Bounds from closed walks for the Hubbard model on a chain with four-rings and three sites per cell at n = 1

Spin-½ electrons move on an infinite one-dimensional lattice with sites A, B and C in each cell. Each cell's bonds, with the far end's cell offset in brackets, are of three types:
  α: A–B
  β: B–C
  γ: A–B(1), B–A(1)
Coordination numbers are 3 for A, 4 for B, and 1 for C.

  H = −Σ_bonds t T_ij + Σ_sites U d_i,

with T_ij = Σ_σ (c†_iσ c_jσ + h.c.), n_i = n_i↑ + n_i↓ and d_i = n_i↑ n_i↓. Here t = 1 and U = 5. There is n = 1 electron per site, and e is the ground-state energy per site. What do closed walks prove about e and ⟨d⟩?

Bounds are rounded outwards (lower ones down, upper ones up). Gaps come from the printed bounds, as does the percentage after “at least”, which is rounded down.

The Langer–Mattis bound. The lattice is bipartite, with A and C on one side and B on the other, so averaging over particle–hole conjugation makes every ⟨n_iσ⟩ = ½. Then b_iσ = (2n_i,−σ − 1)c_iσ has {b, b†} = 1 and ⟨{c, b†}⟩ = 0, so c and b obey Pauli's principle as two orbitals would. Since d = (c†b + b†c)/4 + n_σ/2, H is quadratic in them apart from U/4 per site, and a level ε of the hopping matrix gives the block [[ε, 0.625], [0.625, 0]] for each spin. Filling the negative levels gives
  e ≥ 1.25 − avg √(ε² + 1.5625),
where avg is the mean over that matrix's spectrum. The Fermi sea in a staggered magnetic field ±Δ has ⟨d_i⟩ = ¼ − m_i², m_i being its staggered shift of ⟨n_i↑⟩. With |U|m² ≥ 2Δm − Δ²/|U|,
  e ≤ 1.25 + Δ²/5 − avg √(ε² + Δ²).

At wave number k the levels solve ε³ − (4 + 4 cos k + 2 cos 2k)ε = 0. Let w count the walks of j steps to each site. Then Σw², averaged over the start, is M_2j = avg ε^2j.
  From A, by j:
    1: 1 on B(−1), B, B(1). Σw² = 3.
    2: 3 on A; 2 on A(−1), A(1); 1 on A(−2), C(−1), C, C(1), A(2). Σw² = 22.
    3: 8 on B; 7 on B(−1), B(1); 3 on B(−2), B(2); 1 on B(−3), B(3). Σw² = 182.
    4: 22 on A; 18 on A(−1), A(1); 11 on A(−2), A(2); 8 on C; 7 on C(−1), C(1); 4 on A(−3), A(3); 3 on C(−2), C(2); 1 on A(−4), C(−3), C(3), A(4). Σw² = 1590.
    5: 66 on B; 58 on B(−1), B(1); 36 on B(−2), B(2); 17 on B(−3), B(3); 5 on B(−4), B(4); 1 on B(−5), B(5). Σw² = 14306.
  From B, by j:
    1: 1 on A(−1), A, C, A(1). Σw² = 4.
    2: 4 on B; 2 on B(−1), B(1); 1 on B(−2), B(2). Σw² = 26.
    3: 8 on A; 7 on A(−1), A(1); 4 on C; 3 on A(−2), A(2); 2 on C(−1), C(1); 1 on A(−3), C(−2), C(2), A(3). Σw² = 208.
    4: 26 on B; 20 on B(−1), B(1); 12 on B(−2), B(2); 4 on B(−3), B(3); 1 on B(−4), B(4). Σw² = 1798.
    5: 66 on A; 58 on A(−1), A(1); 36 on A(−2), A(2); 26 on C; 20 on C(−1), C(1); 17 on A(−3), A(3); 12 on C(−2), C(2); 5 on A(−4), A(4); 4 on C(−3), C(3); 1 on A(−5), C(−4), C(4), A(5). Σw² = 16104.
  From C, by j:
    1: 1 on B. Σw² = 1.
    2: 1 on A(−1), A, C, A(1). Σw² = 4.
    3: 4 on B; 2 on B(−1), B(1); 1 on B(−2), B(2). Σw² = 26.
    4: 8 on A; 7 on A(−1), A(1); 4 on C; 3 on A(−2), A(2); 2 on C(−1), C(1); 1 on A(−3), C(−2), C(2), A(3). Σw² = 208.
    5: 26 on B; 20 on B(−1), B(1); 12 on B(−2), B(2); 4 on B(−3), B(3); 1 on B(−4), B(4). Σw² = 1798.
    6: 66 on A; 58 on A(−1), A(1); 36 on A(−2), A(2); 26 on C; 20 on C(−1), C(1); 17 on A(−3), A(3); 12 on C(−2), C(2); 5 on A(−4), A(4); 4 on C(−3), C(3); 1 on A(−5), C(−4), C(4), A(5). Σw² = 16104.
Carried on to j = 6, this gives M_2 = (3 + 4 + 1)/3 = 8/3, M_4 = (22 + 26 + 4)/3 = 52/3, M_6 = (182 + 208 + 26)/3 = 416/3, M_8 = (1590 + 1798 + 208)/3 = 3596/3, M_10 = 10736 and M_12 = 294472/3.

In x = ε², the square root has negative even derivatives and positive odd ones. So Gauss's quadrature overestimates its mean, and Radau's, with an extra node at x = 0, underestimates it.
  One Gauss node, at M_2: e ≥ 1.25 − √(8/3 + 1.5625) ≥ −0.8065.
  One Radau node, at M_4/M_2 = 6.5 with weight M_2²/M_4 = 16/39, and Δ = 2.1: 1.25 + 0.882 − (23/39) × 2.1 − (16/39)√(6.5 + 4.41) gives e ≤ −0.4615.
More nodes are zeros of the orthogonal polynomials P_(j+1) = εP_j − a_j P_(j−1), with a_j = 8/3, 23/6, 117/46, 2146/897, 84134/41847, ≈3.7594. Numbers marked ≈ are rounded from exact fractions, which the later steps use. Each sum is of weight × square root, and its bound is certified from unrounded values.
  Gauss, to M_6: 23x² − 208x + 156 = 0 at 0.82532 and 8.21816; 0.75093 × 1.54526 + 0.24907 × 3.12740 ≈ 1.93932, so e ≥ −0.6894.
  Radau, to M_8, Δ = 2.1: 39x² − 446x + 871 = 0 at 2.49900 and 8.93689; 0.41064 × 2.10000 + 0.40392 × 2.62850 + 0.18544 × 3.65334 ≈ 2.60152, so e ≤ −0.4695.
  Gauss, to M_10: 1073x³ − 14428x² + 43473x − 14632 = 0 at 0.38416, 3.85565 and 9.20661; 0.58765 × 1.39523 + 0.25330 × 2.32769 + 0.15905 × 3.28163 ≈ 1.93145, so e ≥ −0.6815.
  Radau, to M_12, Δ = 2.1: 3658x³ − 62939x² + 305472x − 357011 = 0 at 1.71330, 6.00265 and 9.48990; 0.35326 × 2.10000 + 0.38556 × 2.47453 + 0.13548 × 3.22686 + 0.12570 × 3.72826 ≈ 2.60174, so e ≤ −0.4697.
Walks of 16 steps give −0.6803 ≤ e ≤ −0.4697, and of 24 or 32 steps give −0.6801 ≤ e ≤ −0.4697, in <0.1 s. By Radau's rule the lower formula is at most −0.6800.

Anderson's bound instead spreads one cell of H − μN over equivalent terms of an operator h on the sites A0 B0 A1 B1 C1 A2, numbered from 1, and takes its lowest level over all particle numbers. Sites are named by position, so B1 is site B of cell 1. The best weights, at μ = 2.5, round to
  h = −0.26 T_12 − 0.74 T_34 − T_45 − 1.04 T_14 − 0.2 T_23 − 0.76 T_46 + 2.5 d_1 + 1.41 d_3 + 1.09 d_6 − 0.29 d_2 + 5.29 d_4 + 5 d_5 − 1.25 n_1 − 0.7 n_3 − 0.55 n_6 + 0.14 n_2 − 2.64 n_4 − 2.5 n_5.
With 0, 1, 2, … electrons the lowest levels are about 0.00, −4.02, −6.88, −8.29, −8.97, −9.485, −9.488, −9.495, −8.99, −8.30, −6.89, −4.03, 0.00. The proved minimum gives e ≥ [−9.4947 + 2.5 × 3]/3 = −0.6649. A separate certificate, not shown, has less rounded coefficients, and its own minimum over all particle numbers gives −0.6627.
Below, U varies, and the best bounds' gap is relative to |upper bound|.
U | Langer–Mattis | cluster | upper bound | gap
1.25 | −1.0442 | −1.1131 | −0.9664 | 8.1%
2.5 | −0.8940 | −0.9314 | −0.7432 | 20%
5 | −0.6801 | −0.6627 | −0.4697 | 41%
10 | −0.4441 | −0.3836 | −0.2569 | 49%
20 | −0.2517 | −0.1977 | −0.1320 | 50%
The cluster is better at U = 5, 10 and 20. At large U the two formulas tend to −(16/3)/|U| and −(8/3)/|U|.

At U = 5, a matrix-product state of bond dimension 100 improves the upper bound to −0.5393, so at least 33% of the gap between the two 32-step bounds lies on the upper side. Thus −0.6627 ≤ e ≤ −0.5393. The lower bound comes from the separate certificate for the cluster. Since e is concave in U with slope ⟨d⟩, the chord to U = 10 gives ⟨d⟩ ≥ (−0.3836 + 0.5393)/5 ≥ 0.031, and that to U = 1.25 gives ⟨d⟩ ≤ (−0.5393 + 1.0442)/3.75 ≤ 0.135. Uncertified, the lower formula's slope is 0.068, and the best trial state has 0.077.